Three electrons in a box with two barriers, in one dimension

Three electrons (ħ = m = 1) move in the continuum between hard walls at x = ±8, in the potential v(x) = 2χ[−2.75, −2.25] + 2χ[2, 3], where χ is 1 on its interval and 0 elsewhere. They have the softened Coulomb repulsion w(r) = 2/√(r² + 0.0625). E is the lowest doublet, and E′ the lowest quartet.

Bounds, including those on w, one-electron levels and Onsager's cost, are rounded outwards (lower ones down, upper ones up). Tabulated gaps come from the printed numbers.

The lowest one-electron levels are:
orbital | free wavenumber | energy to first order in v | certified at least
1 | (1/16)π | 0.019 + 0.291 | 0.131
2 | (1/8)π | 0.077 + 0.258 | 0.159
3 | (3/16)π | 0.173 + 0.011 | 0.186
4 | (1/4)π | 0.308 + 0.310 | 0.541
Dropping w gives E ≥ 2 × 0.131 + 0.159 = 0.421, and w ≥ w(16) ≥ 0.124 for each of three pairs raises that to 0.793.

Onsager: w is positive definite, so the three electrons with countercharges 0.3, 0.2 and 0.2 at −5.75, 0 and 5.75 have energy ≥ 0, self-terms included. In place of their repulsion, v gains 0.3w(|x + 5.75|) + 0.2w(|x|) + 0.2w(|x − 5.75|), at a cost of ½(3 + 0.3² + 0.2² + 0.2²)w(0) + 0.1w(5.75) + 0.06w(11.5) ≤ 12.726. The new levels give E ≥ 2 × 0.792 + 0.811 − 12.726 = −10.331, worse than dropping w.

A preliminary trial state gives E ≤ 1.48. Bazley's inequality w ≥ P[P(w + c)⁻¹P]⁻¹P − c holds for any projection P and shift c > 0. If P keeps the orbital products with energy under the cutoff 1.48 + 3c, all others stay at or above 1.48, and a finite matrix gives the bound. Projected singly, the pairs in the orbitals (1,1,2), even or odd under exchange, would trade means for harmonic means:
pair | number | ⟨w⟩ | 1/⟨1/(w + 0.2)⟩ − 0.2
(1,1) even | 1 | 1.751 | 0.830
(1,2) odd | 1.5 | 0.437 − 0.174 ≈ 0.263 | 0.240
(1,2) even | 0.5 | 0.437 + 0.174 ≈ 0.611 | 0.295
First order is about 0.421 + 1.751 + 1.5 × 0.263 + 0.5 × 0.611 ≈ 2.872. The cutoff 2.08 keeps 108 doublets and gives 1.471. The best trial state's main configurations in the first eight orbitals have these uncertified weights.
orbitals | energy | in that matrix's lowest state | in the best trial state
(1,1,2) | 2 × 0.131 + 0.159 = 0.421 | 0.3180 | 0.3201
(2,3,3) | 0.159 + 2 × 0.186 = 0.531 | 0.2996 | 0.3016
(1,2,3) | 0.131 + 0.159 + 0.186 = 0.476 | 0.1666 | 0.1690
(1,1,3) | 2 × 0.131 + 0.186 = 0.448 | 0.0509 | 0.0433
(2,2,3) | 2 × 0.159 + 0.186 = 0.504 | 0.0491 | 0.0421
(1,2,4) | 0.131 + 0.159 + 0.541 = 0.831 | 0.0336 | 0.0330
(2,3,4) | 0.159 + 0.186 + 0.541 = 0.886 | 0.0241 | 0.0226
all others | – | 0.0581 | 0.0683

Rayleigh–Ritz gives upper bounds, and gaps are relative to w's effect, 1.05.
c | cutoff | states | lower | upper | gap | time
0.2 | 2.08 | 108 | 1.47157 | 1.47195 | 0.036% | 90 ms
0.7 | 3.58 | 290 | 1.471787 | 1.471863 | 0.0072% | 0.14 s
2 | 7.48 | 1045 | 1.471807 | 1.471845 | 0.0036% | 1.1 s
At the fixed cutoff 3.58, c = 0.035 gives 1.471756, c = 0.35 gives 1.471776, c = 0.7 gives 1.471787 and c = 0.77 gives only the omitted states' 3.58 − 3 × 0.77 = 1.27. Altogether 1.471807 ≤ E ≤ 1.471845. Even without w, the enclosures of the orbital energies would leave a gap of 6.8×10⁻⁵.

The same method encloses the other state.
state | bound without w | main orbitals and weight | lower | upper | minus E
lowest quartet | 0.476 | (1,2,3), 89% | 1.471904 | 1.471941 | [0.000059, 0.000134]

Other repulsions give:
w | E | E′ − E (≥ 0 by Lieb–Mattis)
0.2/√(r² + 0.0625) | [0.57391, 0.57422] | [0.00929, 0.00966]
0.5/√(r² + 0.0625) | [0.73549, 0.73570] | [0.00269, 0.00297]
1/√(r² + 0.0625) | [0.98871, 0.98882] | [0.00064, 0.00082]
3/√(r² + 0.0625) | [1.93535, 1.93540] | [0, 0.00007]